The low levels of the bare nuclei of CH₃⁻ with one electron, CH₃⁸⁺

Nucleus 1 (charge 6) is at (0,0,0); nuclei 2–4 (charge 1) are at height z = −0.7, 1.95 from the z axis, at azimuths 0°, 120° and 240°. They are held fixed. An electron in ℝ³, at distances r₁, …, r₄ from them, has H = −½Δ − 6/r₁ − 1/r₂ − 1/r₃ − 1/r₄ in atomic units. Which levels lie below −3.51125, and in what order?

Bounds are rounded outwards (lower ones down, upper ones up), with the filled levels and the nuclear repulsion rounded down. Gaps come from the printed bounds, as does the estimate's percentage error, which is rounded down.

The point group C₃v makes the sites within {2–4} equivalent. Its 3 symmetry sectors are named here by a function that belongs to each, about the centroid, (s) being the invariant one and φ the azimuth; (x,y) is 2-fold. The second level of (s) is called 2(s). One s orbital on each of the 4 sites spans 2×(s) and (x,y), and the 12 p orbitals span 3×(s), 4×(x,y) and (sin 3φ).

Charge 6 alone has shells at −18, −9/2 and −2, and the others add −1.45 at its site. First-order perturbation theory within each shell is uncertified, and its states, described in brackets, needn't resemble the true ones. Matched to each sector's levels by rank, it puts 1(s) (1s) near −19.45, 2(s) (mostly 2s) near −6.047, 1(x,y) (2p) near −5.965, 3(s) (mostly 2p) near −5.810, 2(x,y) (mostly 3d) near −3.620 and 4(s) (mostly 3s) near −3.419.

By Birman–Schwinger, the levels below −(2.65)²/2 are as many as the eigenvalues above 2.65 of Σ ZᵢPᵢₙ/n, where Zᵢ is site i's charge and Pᵢₙ projects on its shell n of Sturmians (hydrogen orbitals with exponent 2.65) in the inner product of −½Δ + 3.51125. Past shell N, replacing 1/n by 0 can only lower that count, and by 1/(N+1) only raise it. The larger count is finite once 9/(N+1) < 2.65, from N = 3 on. Interval arithmetic gives these numbers of levels in each sector, and of states in all:
N | (s) | (x,y) | others | states | time
2 | ≥3 | ≥1 | ≥0 | ≥5 | 10 ms
3 | 3–7 | 1–5 | 0 | 5–17 | 30 ms
4 | 3–5 | 1–4 | 0 | 5–13 | 30 ms
6 | 3–4 | 1–2 | 0 | 5–8 | 50 ms
8 | 4 | 2 | 0 | 8 | 0.1 s
So exactly 8 states, not counting spin, lie below −3.51125.

Moving the exponent from 2.65 until a count changes encloses each level E.
level | N=4 (0.1 s) | N=8 (0.4 s) | N=13 (4.8 s) | functions | last gap/(−E)
1(s) | [−21.8, −18.0] | [−20.2, −18.5] | [−19.68, −19.11] | 640 | 3%
2(s) | [−6.70, −5.46] | [−6.26, −5.87] | [−6.13, −5.98] | 640 | 3%
3(s) | [−6.51, −4.80] | [−5.95, −5.61] | [−5.87, −5.74] | 640 | 2%
4(s) | [−4.10, −2.98] | [−3.74, −3.52] | [−3.672, −3.583] | 640 | 2%
1(x,y) | [−6.58, −4.99] | [−6.05, −5.80] | [−5.989, −5.937] | 1089 | 0.9%
2(x,y) | [−4.17, −3.07] | [−3.83, −3.70] | [−3.793, −3.767] | 1089 | 0.7%
Of 8 pairs of levels in different sectors, these columns order 5, 5 and 7. N = 13 proves 1(s) < (2(s), 1(x,y), overlapping) < 3(s) < 2(x,y) < 4(s).

The counts are also what Lehmann's method needs. If (H−λ)(H+3.51125) is negative on the span of m independent trial functions of a sector, the top m of its counted levels lie above λ. With Ritz's upper bounds, even-tempered s, p, d and f Gaussians of that symmetry give
1(s) in [−19.44862, −19.44806], 2(s) in [−6.05412, −6.05327], 3(s) in [−5.81751, −5.81671] and 4(s) in [−3.639, −3.627] (173 functions, 9.3 s);
1(x,y) in [−5.97443, −5.97384] and 2(x,y) in [−3.7883, −3.7841] (193 functions, 16 s).
Taking the better of each pair of bounds, 1(s) < 2(s) < 1(x,y) < 3(s) < 2(x,y) < 4(s).

The first excitation, to 2(s), costs between 13.3 and 13.4. Among the pairs of levels in different sectors that the first-order estimate orders, these bounds confirm 8 and reverse none. The estimate −3.419 for 4(s) is at least 5.7% too high. With 10 electrons, as in CH₃⁻ at this fixed geometry, dropping their repulsion and filling these levels bounds the total energy below by −2(19.45) − 2(6.055) − 4(5.975) − 2(5.818) + 9.576 (nuclear repulsion) ≥ −76.97.

With all lengths times 0.5, N = 13 gives 1(s) in [−20.98, −20.77], 2(s) in [−7.578, −7.518], 1(x,y) in [−7.4625, −7.4537], 3(s) in [−6.836, −6.791], 2(x,y) in [−4.4391, −4.4324] and 4(s) in [−4.0603, −4.0545]. So these levels have the same order at both sizes.